Randomly cut springs in a harmonic triangular bilayer: the zero-point energy

Atoms of mass 1 on the infinite triangular bilayer (one layer directly above the other) have one displacement x each. A site has 6 in-plane bonds and 1 interlayer bond. A bond costs ½K(x_i − x_j)², with K = 2 (in-plane) and 1 (interlayer), and each site has a tether 4x². Independently, with probability 1/2, each interlayer bond is removed.
Bound the quantum ground-state energy per atom, e, with ħ = 1.

Bounds and ranges, including those in percent, are rounded outwards (lower ends down, upper ends up). Gaps and other percentages come from the printed bounds.

Let ξ = 1 or 0 be the factor on an interlayer bond's stiffness, so that ξ_k = ⟨ξᵏ⟩ = 1/2 for every k ≥ 1. With D the force-constant matrix in mass-weighted coordinates, e = ½ tr √D per atom. This is 2.272505 to 2.272506 if every ξ = 1, and 2.216454 to 2.216455 if every ξ = 0. It is jointly concave in the ξ's and, as a trace norm, jointly convex in their square roots. By Jensen's inequality, the uniform crystal with ξ = 1/2 gives e ≤ 2.2449, and that with ξ = 1/4 = ⟨√ξ⟩² gives e ≥ 2.2307. Raising one ξ lowers D^(−1/2), and with it the slope of e in any other, so e is also concave in the probability. Two pure domains thus give e ≥ 1/2 × 2.272505 + 1/2 × 2.216454 ≥ 2.2444.

At most μ₀ = 1 mode per atom can have ω > 0. The moments μ_k = tr Dᵏ per atom are sums over closed walks on the springs. Staying on one has the weight K(1/m_i + 1/m_j), and stepping to another at the same atom ±K/m (a tether is a spring with one end fixed). Using one interlayer bond j times brings a factor ξ_j:
μ₁ = 20 + ξ₁ = 41/2
μ₂ = 424 + 40ξ₁ + 2ξ₂ = 445
μ₃ = 9344 + 1272ξ₁ + 120ξ₂ + 4ξ₃ = 10042
μ₄ = 211360 + 37376ξ₁ + 4992ξ₂ + 96ξ₁² + 320ξ₃ + 8ξ₄ = 232732

Now 2e sums ω over the modes, and μ_k sums ω²ᵏ. By Hölder's inequality, e ≤ ½√(μ₀μ₁) ≤ 2.2639 and e ≥ ½√(μ₁³/μ₂) ≥ 2.1999. Polynomials that are nonnegative for ω ≥ 0 and have no odd power beyond ω, summed over the modes, do better:
(ω − 4)²(ω − 5)²(ω² + 18ω + 101) = ω⁶ − 102ω⁴ + 6141ω² − 29160ω + 40400 ≥ 0, so 58320e ≤ 40400μ₀ + 6141μ₁ − 102μ₂ + μ₃, or e ≤ 2.2453.
ω(ω − 4)²(ω − 5)²(101ω³ + 1818ω² + 11821ω + 29160) = 101ω⁸ − 8682ω⁶ + 291381ω⁴ − 5769200ω² + 11664000ω ≥ 0, so 23328000e ≥ 5769200μ₁ − 291381μ₂ + 8682μ₃ − 101μ₄, or e ≥ 2.2412.

Such polynomials with n double roots need the moments up to μ_2n, and the best roots are Gauss nodes. The moments are exact, from an expansion in the fluctuations of ξ with the listed number of terms.
n | μ_2n/μ_(2n−1) | terms | e ≥ | e ≤ | gap/upper bound | seconds from n − 1 to n
2 | 23.2 | 52 | 2.2417 | 2.2450 | 0.15% | 0.004
3 | 24.0 | 214 | 2.244293 | 2.244524 | 0.010% | 0.006
4 | 24.4 | 772 | 2.244485 | 2.244503 | 0.00080% | 0.01
5 | 24.8 | 2590 | 2.244500 | 2.244502 | 0.000089% | 0.03
In all, 2.244500 ≤ e ≤ 2.244502.

The random mixture lies 0.0008% to 0.0011% above two pure domains. At other probabilities, with n = 10:
probability | μ₁ | μ₂ | e ≥ | e ≤ | excess over domains
0.1 | 20.9 | 461.8 | 2.266907 | 2.266908 | 0.0002% to 0.0004%
0.25 | 20.75 | 455.5 | 2.258508 | 2.258509 | 0.0006% to 0.0008%
0.75 | 20.25 | 434.5 | 2.230483 | 2.230484 | 0.0006% to 0.0008%
0.9 | 20.1 | 428.2 | 2.222067 | 2.222068 | 0.0003% to 0.0005%